Sharing the kinetic energy among the terms of the potential −10/r + r^(3/2) + r³ in four dimensions

In the continuum in four dimensions, H = −∇² + V(r) (ħ = 1, mass ½), with V(r) = −10/r + r^(3/2) + r³. Bound the lowest level E for ℓ = 0, ℓ = 2 and ℓ = 4 by splitting H into three one-term problems. Errors, in brackets, are relative to the kinetic energy.

Bounds are rounded outwards (lower ones down, upper ones up), and the scaled levels ε are rounded down. Errors come from the printed numbers.

Give each term a share x of T = −∇². The lowest level of a sum is at least the sum of the lowest levels, which by scaling are 100ε/x for −10/r, x^(3/7) ε for r^(3/2) and x^(3/5) ε for r³. Each ε is the level for coefficients of unit size. It depends on λ, where the centrifugal term is (λ² − ¼)/r². For −1/r, ε = −1/(1 + 2λ)². Validated node counts bound ε from below in the other cases. The best shares make ⟨T⟩ equal in the pieces' own ground states. Next, λ²/r² can have its own shares y, so that a piece's kinetic part is proportional to x(−d²/dr² − 1/(4r²)) + yλ²/r², and its own λ is λ√(y/x). The best y make the pieces agree on ⟨1/r²⟩ too. Moments are uncertified, as is a piece's slack, which is its energy in the true state minus its lowest level. Errors are measured from the middle of the true level's interval.

For ℓ = 0, λ = 1, and the true level has −10.29994 < E < −10.29993, ⟨T⟩ ≈ 12.6 and ⟨1/r²⟩ ≈ 8.23. With ε = −1/9, 3.49335 and 4.78991, equal shares give −33.33 + 2.18 + 2.48, or E ≥ −28.7 (146%), and ⟨T⟩ ≈ 100, 2.80 and 4.46. Shares 0.9489, 0.0249 and 0.0262 give −11.709 + 0.718 + 0.539, or E ≥ −10.46 (1.3%), with ⟨T⟩ ≈ 12.3, 12.4 and 12.3, and ⟨1/r²⟩ ≈ 8.23, 6.35 and 5.89. With both kinds of share:
term | x | y | own λ | ε | level | ⟨1/r²⟩ | share of slack
−10/r | 0.889 | 0.9709 | 1.0450 | −0.104727 | −11.780315 | 8.21 | 20%
r^(3/2) | 0.048 | 0.0146 | 0.55151 | 2.79053 | 0.759459 | 8.21 | 20%
r³ | 0.063 | 0.0145 | 0.47975 | 3.3978 | 0.646848 | 8.19 | 60%
This sums to E ≥ −10.375 (0.60%), so y removes 53% of the error. The radial function exp(−½r/b) has ⟨H⟩ ≈ 0.25/b² − 3.33333/b + 8.7238b^(3/2) + 120b³. At b = 0.14 that is 12.7551 − 23.8095 + 0.4570 + 0.3293, so E ≤ −10.268 (0.25%). The radial function exp(−½(r/b)^1.1) has ⟨H⟩ ≈ 0.3745774/b² − 4.075/b + 6.19426b^(3/2) + 58.2766b³. At b = 0.172 that is 12.66149 − 23.69186 + 0.44186 + 0.29654, so E ≤ −10.2919 (0.064%).

For ℓ = 2, λ = 3, and the true level has 4.72362 < E < 4.72363, ⟨T⟩ ≈ 9.21 and ⟨1/r²⟩ ≈ 0.803. With ε = −1/49, 6.4089 and 10.6924, equal shares give −6.122 + 4.002 + 5.531, or E ≥ 3.41 (14%), and ⟨T⟩ ≈ 18.4, 5.15 and 9.96. Shares 0.471, 0.121 and 0.408 give −4.333 + 2.592 + 6.244, or E ≥ 4.50 (2.4%), with ⟨T⟩ ≈ 9.20, 9.18 and 9.18, and ⟨1/r²⟩ ≈ 0.876, 0.777 and 0.746. With both kinds of share:
term | x | y | own λ | ε | level | ⟨1/r²⟩
−10/r | 0.2 | 0.535 | 4.9066 | −0.00855239 | −4.2762 | 0.806
r^(3/2) | 0.15 | 0.112 | 2.5923 | 5.83609 | 2.5883 | 0.808
r³ | 0.65 | 0.353 | 2.2108 | 8.27499 | 6.3902 | 0.805
This sums to E ≥ 4.702 (0.23%), so y removes 90% of the error. The radial function r² exp(−½(r/b)^1.7) has ⟨H⟩ ≈ 2.54819/b² − 4.47811/b + 3.88016b^(3/2) + 17.5497b³. At b = 0.526 that is 9.21001 − 8.51352 + 1.48023 + 2.55404, so E ≤ 4.7308 (0.078%).

For ℓ = 4, λ = 5, and the true level has 13.56226 < E < 13.56227, ⟨T⟩ ≈ 12.5 and ⟨1/r²⟩ ≈ 0.421. With ε = −1/121, 9.1124 and 17.2122, equal shares give −2.48 + 5.69 + 8.90, or E ≥ 12.1 (12%), and ⟨T⟩ ≈ 7.44, 7.32 and 16.0. Shares 0.257, 0.13 and 0.613 give −3.216 + 3.801 + 12.833, or E ≥ 13.41 (1.2%), with ⟨T⟩ ≈ 12.5, 12.5 and 12.6, and ⟨1/r²⟩ ≈ 0.455, 0.422 and 0.411. With both kinds of share:
term | x | y | own λ | ε | level | ⟨1/r²⟩
−10/r | 0.079 | 0.285 | 9.4968 | −0.00250159 | −3.16657 | 0.422
r^(3/2) | 0.13 | 0.13 | 5.0000 | 9.1124 | 3.80097 | 0.422
r³ | 0.791 | 0.585 | 4.2999 | 14.8731 | 12.92134 | 0.421
This sums to E ≥ 13.5557 (0.053%), so y removes 96% of the error. The radial function r⁴ exp(−½(r/b)^1.9) has ⟨H⟩ ≈ 5.15316/b² − 4.05449/b + 4.22954b^(3/2) + 19.6601b³. At b = 0.641 that is 12.54173 − 6.32526 + 2.17060 + 5.17797, so E ≤ 13.5651 (0.023%).